Rydberg blockade on a 30-site patch of the square lattice, at detuning Δ = 0

30 atoms sit on a square grid of spacing 1 (dots are empty):
  1  2  3  4  .  5  6  7  8
  .  9 10 11 12 13 14 15  .
  . 16 17 18 19 20 21 22  .
 23 24 25 26  . 27 28 29 30
A radius of 2.1 blockades 111 pairs. No such pair may be doubly excited. In units of half the Rabi frequency, H = −Σ σˣᵢ − Δk on the allowed configurations, where k counts excited atoms and Δ = 0. Bound the lowest energy E₀.

Bounds, including those on Hψ/ψ, ⟨k⟩ and the cliques' levels, are rounded outwards (lower ones down, upper ones up). Widths come from the printed bounds.

Keeping the blockade only inside the cliques {1,9}, {2,3,4,10}, {5,12,13,14,20}, {6,7,8,15}, {11,17,18,19,26}, {16,23,24,25}, {21,27,28,29}, {22,30} enlarges the space, which can only lower the energy. Each clique is then a superatom whose drive grows as √size, with lowest level −√5 > −2.237, −√4 = −2 and −√2 > −1.415, so E₀ ≥ −2×2.237 − 4×2 − 2×1.415 = −15.304.

Off-diagonal elements are ≤ 0, so E₀ ≥ min Hψ/ψ for any ψ > 0 (Barta). The N(k) configurations with k excitations leave at most F(k) atoms free to be excited. Take ψ = 0.52ᵏ. Then Hψ/ψ (last column) is lowest for an excited set that leaves the most free:
k | N | such a set | its free atoms | F | −k/0.52 − 0.52F ≥
0 | 1 | {} | {1…30} | 30 | −15.6
1 | 30 | {1} | {4…8,10…30} | 26 | −15.45
2 | 324 | {1,8} | {4,5,10…14,16…30} | 22 | −15.29
3 | 1594 | {1,8,23} | {4,5,10…14,17…22,26…30} | 18 | −15.13
4 | 3803 | {1,8,23,30} | {4,5,10…14,17…21,26,27} | 14 | −14.98
5 | 4268 | {1,4,8,17,23} | {13,14,20,21,22,27,28,29,30} | 9 | −14.3
6 | 1972 | {1,4,8,14,27,30} | {16,17,23,24,25} | 5 | −14.14
7 | 268 | {1,4,8,14,17,23,27} | {30} | 1 | −13.99
8 | 2 | {1,4,8,14,17,23,27,30} | {} | 0 | −15.39
So this ψ gives E₀ ≥ −15.60. From above, ψ = 0.45ᵏ weights the rows by N×0.2025ᵏ, mostly k = 0 (2.4%), k = 1 (14.6%), k = 2 (31.9%), k = 3 (31.8%), k = 4 (15.4%) and k = 5 (3.5%). The unrounded weights give ⟨k⟩ ≥ 2.550, so E₀ ≤ −(2/0.45)⟨k⟩ ≤ −11.33.

Now let ψ be any function of k. Barta gives E₀ ≥ −14.87 if every ratio r(k) = ψ(k+1)/ψ(k) has F(k)r(k) ≤ 14.87 − k/r(k−1). Rounding each down:
  r(0) = 14.87/30 → 0.4956
  r(1) = (14.87 − 1/0.4956)/26 → 0.4943
  r(2) = (14.87 − 2/0.4943)/22 → 0.4919
  r(3) = (14.87 − 3/0.4919)/18 → 0.4872
  r(4) = (14.87 − 4/0.4872)/14 → 0.4757
  r(5) = (14.87 − 5/0.4757)/9 → 0.4843
  r(6) = (14.87 − 6/0.4843)/5 → 0.4961
  r(7) = (14.87 − 7/0.4961)/1 → 0.7599
and finally 14.87 − 8/0.7599 ≈ 4.3 ≥ 0. This is a tridiagonal eigenproblem with squared off-diagonals (k+1)F(k) = 30, 52, 66, 72, 70, 54, 35, 8. Rayleigh's upper bound replaces F(k) by its mean (k+1)N(k+1)/N(k), giving 30, 2²×324/30 ≈ 43.2, 3²×1594/324 ≈ 44.3, 4²×3803/1594 ≈ 38.2, 5²×4268/3803 ≈ 28.1, 6²×1972/4268 ≈ 16.6, 7²×268/1972 ≈ 6.66, 8²×2/268 ≈ 0.478.

Or each excited atom brings its own factor:
atoms | neighbours | factor | true occupation ≈
1, 8, 23, 30 | 1: {2,3,9} | 0.61 | 0.25
2, 7, 24, 29 | 2: {1,3,4,9,10,16} | 0.47 | 0.08
3, 6, 25, 28 | 3: {1,2,4,9,10,11,17} | 0.47 | 0.06
4, 5, 26, 27 | 4: {2,3,5,10,11,12,18} | 0.61 | 0.11
9, 15, 16, 22 | 9: {1,2,3,10,11,16,17,24} | 0.44 | 0.05
12, 19 | 12: {4,5,10,11,13,14,18,19,20} | 0.44 | 0.06
10, 14, 17, 21 | 10: {2,3,4,9,11,12,16,17,18,25} | 0.44 | 0.05
11, 13, 18, 20 | 11: {3,4,9,10,12,13,17,18,19,26} | 0.34 | 0.05
Of the 12,262 configurations, none is worse than the first of these three:
  none excited, all free: −8×0.61 − 8×0.47 − 10×0.44 − 4×0.34 ≥ −14.400
  {3,7,13,18,24,28} excited, none free: −4/0.47 − 2/0.34 ≥ −14.393
  {2,7,13,18,24,28} excited, none free: −4/0.47 − 2/0.34 ≥ −14.393
So E₀ ≥ −14.400, against −15.60 with one factor.

Barta's and Rayleigh's bounds, each optimized separately, with parameters counted after symmetry and widths relative to the 11.7194 that driving provably gains:
  ψ(k), from the two tridiagonal eigenvalues (8 parameters): [−14.8668, −11.3720], 30%
  a factor per excited atom (8 parameters, 0.1 s): [−14.3860, −11.6585], 23%
  × a function of k (15 parameters, 0.1 s): [−13.2929, −11.6705], 14%
  × a factor per free atom (22 parameters, 0.3 s): [−12.0121, −11.7161], 2.5%
  × pair factors at distance 2 in the blockade graph (60 parameters, 2 s): [−11.8685, −11.7169], 1.3%
  eigenvector (all 12,262 configurations): [−11.7195, −11.7194]

Eigenvectors also give E₀ ≥ −11.0615 at Δ = −0.25 and −12.438 at 0.25. By concavity in Δ, the ground state's ⟨k⟩ lies between 4(11.7194 − 11.0615) = 2.6316 and 4(12.438 − 11.7194) = 2.8744.